Handy–Bessis bounds for the potential r (two dimensions, ℓ = 3)

A particle in two dimensions has H = ½p² + V(r), with V = r and ħ = m = 1. Its angular momentum is ℓ = 3. Bound the lowest level of this sector, E₀.

Bounds, including derived ones, are rounded outwards (lower ones down, upper ones up). Widths and widening factors come from the printed numbers.

The reduced radial function u obeys −0.5u″ + Uu = Eu, with U = 4.375r⁻² + r, and vanishes at the origin like r^(7/2). The lowest state has no node, so μₜ = ∫rᵗ Gu dr, with G = r^(7/2), are the moments of a positive measure. For a test function Gh, (H − E)Gh = GR with
  R = −0.5h″ − 3.5r⁻¹h′ + (r − E)h.
At E = E₀, ∫GRu dr = 0. Taking h = rᵗ gives
  μₜ₊₁ − Eμₜ − 0.5t(t + 6)μₜ₋₂ = 0
With μ₀ = 1, in terms of E and μ₋₁,
  μ₁ = E
  μ₂ = E² + 3.5μ₋₁
  μ₃ = 8 + E³ + 3.5Eμ₋₁
  μ₄ = 21.5E + E⁴ + 3.5E²μ₋₁
  μ₅ = 41.5E² + E⁵ + 70μ₋₁ + 3.5E³μ₋₁

Their Hankel matrix must be positive, also when weighted by r⁻¹. For instance,
  μ₋₁μ₁ − 1 = −1 + Eμ₋₁ ≥ 0
  μ₂ − μ₁² = 3.5μ₋₁ ≥ 0
Where that fails, some h has R > 0, which the integral above forbids at E₀. At E = 3.5,
  h = r⁵ + 100r⁴ − 2000r³ + 14300r² − 45700r + 56000
  h′ = 5r⁴ + 400r³ − 6000r² + 28600r − 45700
  h″ = 20r³ + 1200r² − 12000r + 28600
  R = r⁶ + 96.5r⁵ − 2350r⁴ + 21272.5r³ − 97750r² + 242950r − 310400 + 159950r⁻¹
R is positive for r > 0, with minimum 60 at r ≈ 5.24. As h > 0 too, the local energy E + R/h exceeds E, and E₀ > 3.5 (Barta).
At E = 4,
  h = r⁷ + 1000r⁶ − 26000r⁵ + 263000r⁴ − 1270000r³ + 2665000r² − 480000r − 4268000
  h′ = 7r⁶ + 6000r⁵ − 130000r⁴ + 1052000r³ − 3810000r² + 5330000r − 480000
  h″ = 42r⁵ + 30000r⁴ − 520000r³ + 3156000r² − 7620000r + 5330000
  R = r⁸ + 996r⁷ − 30000r⁶ + 366954.5r⁵ − 2358000r⁴ + 8460000r³ − 16400000r² + 14797000r − 4248000 + 1680000r⁻¹
R is positive for r > 0, with minimum 4900 at r ≈ 3.19. Here h changes sign at r ≈ 4.13. Kept only where h < 0, so that hR < 0, the test function is a trial state of energy below E, so E₀ < 4.
The table has the best bounds found as more moments are used, each with an exactly checked h. Diagonalization guides the search for E. The interval's width is relative to the first excitation energy in this sector, E₁ − E₀ ≈ 1.05.

moments up to | matrix size | E₀ | width | seconds
r² | 2 | none | — | 0.07
r⁴ | 3 | ≥ 2.95 | — | 0.03
r⁶ | 4 | [3.57, 5.50] | 1.8 | 0.04
r⁸ | 5 | [3.662, 3.91] | 0.24 | 0.04
r¹⁰ | 6 | [3.678, 3.707] | 0.028 | 0.05
r¹² | 7 | [3.688, 3.6991] | 0.011 | 0.06
r¹⁴ | 8 | [3.69679, 3.6981] | 0.0012 | 0.07
r¹⁶ | 9 | [3.69711, 3.69754] | 4.1×10⁻⁴ | 0.08
r²⁰ | 11 | [3.697178, 3.6971920] | 1.3×10⁻⁵ | 0.1
r²⁴ | 13 | [3.69718949, 3.69718992] | 4.1×10⁻⁷ | 0.2
r²⁸ | 15 | [3.69718955, 3.69718957] | 1.9×10⁻⁸ | 0.3

With moments up to r¹⁰: leaving out the matrix weighted by r⁻¹ widens the interval to [3.678, 3.75], by a factor of 2.5. Any positive factor may multiply both the measure and the test function, which changes the recursion. With moments up to r¹⁰, and factors scaled to the diagonalized state's size:

factor | E₀ | width
exp(−0.7r) | [3.6959, 3.7008] | 0.0047
exp(−2r) | [3.69708, 3.6977] | 5.9×10⁻⁴
exp(−4r) | [3.6960, 3.6986] | 0.0025

With the factor exp(−2r),
  R = −0.5h″ + (2 − 3.5r⁻¹)h′ + (r − 2 + 7r⁻¹ − E)h
  μₜ₊₁ − [2 + E]μₜ + (2t + 7)μₜ₋₁ − 0.5t(t + 6)μₜ₋₂ = 0
At E = 3.69,
  h = r⁵ − 10.4r⁴ + 27r³ + 3r² + 24r + 19.4
  h′ = 5r⁴ − 41.6r³ + 81r² + 6r + 24
  h″ = 20r³ − 124.8r² + 162r + 6
  R = r⁶ − 16.09r⁵ + 103.176r⁴ − 334.13r³ + 565.93r² − 448.66r + 81.614 + 51.8r⁻¹
R is positive for r > 0, with minimum 0.12 at r ≈ 2.54. Also h > 0, so E₀ > 3.69.
At E = 3.698,
  h = r⁷ − 15.4r⁶ + 80r⁵ − 138r⁴ + 62r³ − 361.5r² − 410r − 167.7
  h′ = 7r⁶ − 92.4r⁵ + 400r⁴ − 552r³ + 186r² − 723r − 410
  h″ = 42r⁵ − 462r⁴ + 1600r³ − 1656r² + 372r − 723
  R = r⁸ − 21.098r⁷ + 188.7492r⁶ − 931.94r⁵ + 2762.724r⁴ − 4984.776r³ + 5215.827r² − 2645.02r + 157.5546 + 261.1r⁻¹
R is positive for r > 0, with minimum 0.064 at r ≈ 2.05. Here h changes sign at r ≈ 5.66, so E₀ < 3.698.

moments up to | E₀ with this factor | width | seconds
r² | ≥ 3.49 | — | 0.02
r⁴ | [3.54, 3.76] | 0.21 | 0.03
r⁶ | [3.6923, 3.738] | 0.044 | 0.03
r⁸ | [3.6924, 3.6979] | 0.0052 | 0.04
r¹⁰ | [3.69708, 3.6977] | 5.9×10⁻⁴ | 0.05
r¹² | [3.697145, 3.697204] | 5.6×10⁻⁵ | 0.07
r¹⁴ | [3.6971880, 3.6971925] | 4.3×10⁻⁶ | 0.08
r¹⁶ | [3.69718943, 3.69718993] | 4.8×10⁻⁷ | 0.08
r²⁰ | [3.69718956, 3.69718958] | 1.9×10⁻⁸ | 0.1

Together, these bounds put E₀ in [3.69718956, 3.69718957]. E₀ is concave in the coefficient of r in V, with slope ⟨r⟩. The same method gives E₀ ≥ 3.5979285 at 0.96 and E₀ ≥ 3.7951354 at 1.04. The chords to E₀ ≤ 3.69718957 at 1 put ⟨r⟩ in [2.448, 2.482], and diagonalization gives 2.465.

Perturbation theory about the Coulomb potential −7/r, whose lowest state is r^(7/2) exp(−2r), multiplies that state by 1 + h₁ + h₂ + …, with
  h₁ = 2r − 0.25r²
  h₂ = (699r² − 184r³ + 12r⁴)/384
Its partial sums, of the terms as rounded, compare with the best bounds on E₀ as follows.

order | energy term | sum | (sum − nearer bound)/(E₁ − E₀)
0 and 1 | 4 | 4.0000 | 0.29
2 | −0.5625 | 3.4375 | −0.25
3 | 107/256 ≈ 0.4180 | 3.8555 | 0.15
4 | −3079/16384 ≈ −0.1879 | 3.6676 | −0.028
5 | ≈ −0.0311 | 3.6365 | −0.058
6 | ≈ 0.1278 | 3.7643 | 0.064

Let E* be the lowest level for ℓ = 4. With test functions r^(9/2) exp(−2r) h,
  R = −0.5h″ + (2 − 4.5r⁻¹)h′ + (r − 2 + 9r⁻¹ − E)h
  μₜ₊₁ − [2 + E]μₜ + (2t + 9)μₜ₋₁ − 0.5t(t + 8)μₜ₋₂ = 0
  μ₋₁ = (2 + E − μ₁)/9
  μ₂ = −10 + 0.5E + 1.5μ₁ + Eμ₁
  μ₃ = −10 − 9E + 0.5E² − 10μ₁ + 3.5Eμ₁ + E²μ₁
At E = 4.3,
  h = r⁵ − 10r⁴ + 16r³ + 67r² − 66r + 81
  h′ = 5r⁴ − 40r³ + 48r² + 134r − 66
  h″ = 20r³ − 120r² + 96r + 134
  R = r⁶ − 16.3r⁵ + 98r⁴ − 236.3r³ − 8.1r² + 1103.8r − 1906.3 + 1026r⁻¹
R is positive for r > 0, with minimum 0.13 at r ≈ 2.91. Also h > 0, so E* > 4.3.
At E = 4.37,
  h = r³ − 5.3r² + 2
  h′ = 3r² − 10.6r
  h″ = 6r − 10.6
  R = r⁴ − 11.67r³ + 48.761r² − 83.4r + 40.26 + 18r⁻¹
R is positive for r > 0, with minimum 0.10 at r ≈ 2.10. Here h changes sign at r ≈ 0.656 and 5.23, so E* < 4.37.
Moments up to r²⁰ put E* in [4.30901816, 4.30901818], and E* − E₀ in [0.61182859, 0.61182862].